Local energies of the spin-1 XXZ comb

Each cell n ∈ ℤ has spins aₙ and bₙ of length 1 (ħ = 1), and

H = Σₙ [aˣₙaˣₙ₊₁ + aʸₙaʸₙ₊₁ + 0.25 aᶻₙaᶻₙ₊₁ + 1.5 (aˣₙbˣₙ + aʸₙbʸₙ) + 0.375 aᶻₙbᶻₙ].

Bound the ground-state energy per cell, e, by Barta's inequality with Jastrow functions.

Bounds are rounded outwards (lower ones down, upper ones and ⟨H⟩ up). Gaps come from the printed bounds.

Turning a₁, b₂, a₃, b₄, … by π about z leaves no positive off-diagonal element. The ground state is then nonnegative, so for any ψ > 0, e is an average of the local energy Hψ/ψ per cell over configurations, and at least its minimum. For spins of length s and z component m, put ψ = φ Π √binomial(2s, s + m). A step from m to m ± 1 then contributes s ∓ m in place of a square root. A pattern lists the sites in the order a₁, b₁, a₂, … and repeats. In patterns, +, 0 and − are m = 1, 0 and −1.

For φ = 1 the local energy is 0.625 on ++, −1.25 on +0, −3.125 on +−, −2.5 on 0+, −3.75 on ++−+, −4.6875 on +0−+ and −5.625 on +−−+, and a search of all patterns finds nothing lower than −5.625.

For φ = Πₙ u^((aᶻₙ)² + (bᶻₙ)²), lowering aᶻₙ and raising aᶻₙ₊₁ multiplies φ by u^(−2aᶻₙ + 2aᶻₙ₊₁ + 2); lowering aᶻₙ and raising bᶻₙ, by u^(−2aᶻₙ + 2bᶻₙ + 2) (with the values before the move).

pattern | local energy | at u = 5/4
++ | 0.625 | 0.6250
+0 | −1.25 | −1.2500
+− | −0.125 − 3u⁻² | −2.0450
0+ | −1.5 − u² | −3.0625
00 | −2.5u² | −3.90625
+−−+ | −0.625 − 5u⁻² | −3.8250
0+00 | −0.75 − 1.75u² | −3.4844

Each piece of the local energy depends on at most three consecutive spins, so a configuration is a path through overlapping words, and the lowest is a cycle. The table shows a few, including the lowest from a search of them all, the pattern 00, so e ≥ −3.90625.

For φ = Πₙ u^((aᶻₙ)²) v^(aᶻₙbᶻₙ) w^(bᶻₙaᶻₙ₊₁), lowering aᶻₙ and raising aᶻₙ₊₁ multiplies φ by u^(−2aᶻₙ + 2aᶻₙ₊₁ + 2) v^(−bᶻₙ + bᶻₙ₊₁) w^(−bᶻₙ₋₁ + bᶻₙ); lowering aᶻₙ and raising bᶻₙ, by u^(−2aᶻₙ + 1) v^(aᶻₙ − bᶻₙ − 1) w^(−bᶻₙ₋₁ + aᶻₙ₊₁).

pattern | local energy | at u = 14/13, v = 10/13, w = 13/12
++ | 0.625 | 0.6250
+0 | 0.25 − 1.5u⁻¹w | −1.2589
+− | −0.125 − 3u⁻¹vw² | −2.6399
0+ | −1.5uw − u² | −2.9098
00 | −1.5uv⁻¹ − u² | −3.2598
++−− | 0.125 − 2u⁻²v⁻²w² | −3.2954
+0−0 | −0.25 − 2u⁻² − 1.5u⁻¹w⁻¹ | −3.2602
+−0− | −1.1875 − 1.5u⁻¹vw − 0.75uw² | −3.2961
+−−+ | −0.625 − 2u⁻²v²w⁻² − 3u⁻¹vw⁻² | −3.32033

With words of five spins, the search finds no cycle below the pattern +−−+, so e ≥ −3.3204.

A matrix-product state of bond dimension 32 gives e ≤ −2.886. Each row below optimizes one factor for every product of z components of its type and of even degree. Distances count places in the order above. The factors printed above were simplified, so a row of the same type can do better. A gap is the distance to −2.886 as a fraction of |e| ≈ 2.886.

products | factors | e ≥ | gap | some lowest patterns | ⟨H⟩ in ψ | time
one site | 2 | −3.862 | 34% | 00, +−−+ | −2.385 | 0.01 s
pairs, distance ≤ 1 | 4 | −3.283 | 14% | 00, ++−−, +0−0 | −2.653 | 0.02 s
pairs, distance ≤ 2 | 6 | −3.090 | 7.1% | 00, ++−−, +−−+ | −2.786 | 0.06 s
pairs, distance ≤ 3 | 8 | −3.066 | 6.2% | 00, +−−+, ++−0−0 | −2.783 | 0.3 s
degree ≤ 4, distance ≤ 1 | 6 | −3.245 | 12% | 00, ++−−, +0−0 | −2.672 | 0.04 s
degree ≤ 4, distance ≤ 2 | 16 | −3.042 | 5.4% | 00, +−−+, +00−0+−0 | −2.794 | 0.2 s

So local energies and that state give −3.042 ≤ e ≤ −2.886. The lower bound comes from the optimized factors of the row “degree ≤ 4, distance ≤ 2”, by a separate certificate that is not printed. For comparison, locally translation-invariant density matrices on six spins give e ≥ −2.963 (1 s), a gap of 0.077, which is 2.0 times narrower than the 0.156 of local energies. Altogether, with those density matrices, −2.963 ≤ e ≤ −2.886.